Lower bounds from smaller clusters, for a negative biexciton with hole masses 5 and 1 and electron masses 3, 1 and 1 in a plane

Five point charges move in a continuous plane, with H = Σ pᵢ²/2mᵢ + Σᵢ<ⱼ qᵢqⱼ/rᵢⱼ and ħ = 1. Particles 1 to 5 have charges +1, −1, +1, −1, −1 and masses 5, 3, 1, 1, 1. E is the bottom of the spectrum, at zero total momentum, with identical particles symmetric in space. Labels such as 12 name groups of particles. Bound E by splitting H.

Bounds are rounded outwards (lower ones down, upper ones up). Gaps, and percentages of them, come from the printed numbers.

If H is split into pieces, E is at least the sum of their ground energies. An attraction −g/r with kinetic energy νk²/2, where the momentum k is conjugate to the separation, has the ground energy −2g²/ν. An isolated pair has ν = 1/mᵢ + 1/mⱼ:
attracting pairs | g | ν | energy alone
12 | 1 | 8/15 | −3.75
14, 15 | 1 | 1.2 | −5/3
23 | 1 | 4/3 | −1.5
34, 35 | 1 | 2 | −1

Drop the repulsions (13, 24, 25, 45) and divide each particle's kinetic energy equally among its attractions. Rounded down, the pairs get ν₁₂ = 7/30; ν₁₄ = ν₁₅ = 17/30; ν₂₃ = 0.5; ν₃₄ = ν₃₅ = 5/6, so E ≥ −2[1/(7/30) + 2 × 1/(17/30) + 1/0.5 + 2 × 1/(5/6)] ≥ −24.431. Better, particle 1 gives all to 12; 2 gives all to 12; 3 gives 0.6 to 23, 0.2 to 34 and 0.2 to 35; 4 gives 0.6 to 14 and 0.4 to 34; 5 gives 0.6 to 15 and 0.4 to 35. Then ν₁₂ = 8/15; ν₁₄ = ν₁₅ = ν₂₃ = ν₃₄ = ν₃₅ = 0.6, and E ≥ −2[1/(8/15) + 5 × 1/0.6] ≥ −20.417.

At zero total momentum p₁ can be eliminated, and any combination Σcₙpₙ with cⱼ − cᵢ = 1 (and c₁ = 0) is conjugate to the separation of i and j. A semidefinite program picks
k₁₂ = p₂ + 0.49p₃ + 0.3p₄ + 0.3p₅, ν₁₂ = 0.482
k₁₄ = 0.1p₂ + 0.25p₃ + p₄ + 0.13p₅, ν₁₄ = 0.831
k₁₅ = 0.1p₂ + 0.25p₃ + 0.13p₄ + p₅, ν₁₅ = 0.831
k₂₃ = −0.18p₂ + 0.82p₃ + 0.16p₄ + 0.16p₅, ν₂₃ = 0.801
k₃₄ = −0.04p₂ − 0.47p₃ + 0.53p₄ − 0.08p₅, ν₃₄ = 0.992
k₃₅ = −0.04p₂ − 0.47p₃ − 0.08p₄ + 0.53p₅, ν₃₅ = 0.992
To three decimals, Σνk² is 0.528p₂² + 1.196p₃² + 1.194p₄² + 1.194p₅² + 0.394p₂·p₃ + 0.395p₂·p₄ + 0.395p₂·p₅ + 0.402p₃·p₄ + 0.402p₃·p₅ + 0.392p₄·p₅, and twice the kinetic energy is 0.533p₂² + 1.2p₃² + 1.2p₄² + 1.2p₅² + 0.4p₂·p₃ + 0.4p₂·p₄ + 0.4p₂·p₅ + 0.4p₃·p₄ + 0.4p₃·p₅ + 0.4p₄·p₅. Unrounded, the latter minus the former is positive semidefinite. So E ≥ −2[1/0.482 + 2 × 1/0.831 + 1/0.801 + 2 × 1/0.992] ≥ −15.492.

A triple can also keep part of a repulsion. Each takes a positive part of the kinetic form, which fixes its three ν (rounded here, with their shares of the isolated values; the rest of each is spent in triples that lack that pair). Its energy is at least inf (hφ)/φ for its Hamiltonian h and any φ > 0 (Barta). Here log φ is a polynomial of 255 terms in compactified distances, and Bernstein expansions verify the infimum. With optimized shares:
124 (and likewise 125): potential −0.335/r₁₂ − 0.64/r₁₄ + 0.63/r₂₄, with ν₁₂ = 0.1706 (32%), ν₁₄ = 0.6084 (51%), ν₂₄ = 0.3209 (24%). Its pair 14 alone would have −1.346, and the triple is above −1.3674.
145: potential −0.22/r₁₄ − 0.22/r₁₅ + 0.28/r₄₅, with ν₁₄ = 0.2254 (19%), ν₁₅ = 0.2254 (19%), ν₄₅ = 0.1285 (6.4%). Its pair 14 alone would have −0.4295, and the triple is above −0.4365.
123: potential −0.33/r₁₂ − 0.53/r₂₃ + 0.61/r₁₃, with ν₁₂ = 0.1835 (34%), ν₂₃ = 0.4733 (35%), ν₁₃ = 0.1038 (8.7%). Its pair 23 alone would have −1.187, and the triple is above −1.2058.
234 (and likewise 235): potential −0.235/r₂₃ − 0.3/r₃₄ + 0.37/r₂₄, with ν₂₃ = 0.2711 (20%), ν₃₄ = 0.4203 (21%), ν₂₄ = 0.0349 (2.6%). Its pair 34 alone would have −0.4283, and the triple is above −0.4332.
345: potential −0.52/r₃₄ − 0.52/r₃₅ + 0.72/r₄₅, with ν₃₄ = 0.6940 (35%), ν₃₅ = 0.6940 (35%), ν₄₅ = 0.0934 (4.7%). Its pair 34 alone would have −0.7793, and the triple is above −0.7874.
134 (and likewise 135): potential −0.14/r₁₄ − 0.18/r₃₄ + 0.195/r₁₃, with ν₁₄ = 0.1991 (17%), ν₃₄ = 0.2869 (14%), ν₁₃ = 0.0141 (1.2%). Its pair 34 alone would have −0.2259, and the triple is above −0.2441.
So E ≥ −2 × 1.3674 − 0.4365 − 1.2058 − 2 × 0.4332 − 0.7874 − 2 × 0.2441 ≥ −6.520.

From above, 300 correlated Gaussians give E ≤ −4.938, in ball arithmetic. Relative to that energy:
pieces | E ≥ | gap | seconds
pairs, equal shares | −24.431 | 395% | –
pairs, tuned shares | −20.417 | 313% | –
pairs, mixed momenta | −15.492 | 214% | 0.03
triples | −6.520 | 32% | 260
Thus −6.520 ≤ E ≤ −4.938, from the row for triples. Triples close 85% of the gap that pairs leave.

The rest is uncertified. The triples' own trial energies add up to −6.429, so up to about 5.8% of their gap comes from bounding them, and the rest from the splitting. With the repulsions dropped, the best triples would give about −14.7. In the Gaussian state the repulsion is 1.05 (13), 1.81 (24, 25) and 0.663 (45), or 33% of the pairs' gap of 10.554. Each triple's mean in that state exceeds its bound. The last column is the loss, relative to |E|, of the best splitting without that triple and its copies.
triple | mean | excess, over all copies | loss without it
124 (×2) | −1.2362 | 0.2624 | 31%
145 | −0.1676 | 0.2689 | 2.8%
123 | −1.0860 | 0.1198 | 15%
234 (×2) | −0.2000 | 0.4664 | 12%
345 | −0.6036 | 0.1838 | 11%
134 (×2) | −0.1044 | 0.2794 | 8.1%

The relaxations' optimal ⟨1/r⟩, beside the Gaussian state's:
pairs | coupling | pairs' optimum | triples' optimum | Gaussians
12 | −1 | 8.30 | 5.0 | 7.16
13 | +1 | dropped | 0.88 | 1.05
14, 15 | −1 | 4.81 | 2.3 | 1.05
23 | −1 | 4.99 | 2.4 | 1.20
24, 25 | +1 | dropped | 0.70 | 0.905
34, 35 | −1 | 4.03 | 1.9 | 1.47
45 | +1 | dropped | 0.54 | 0.663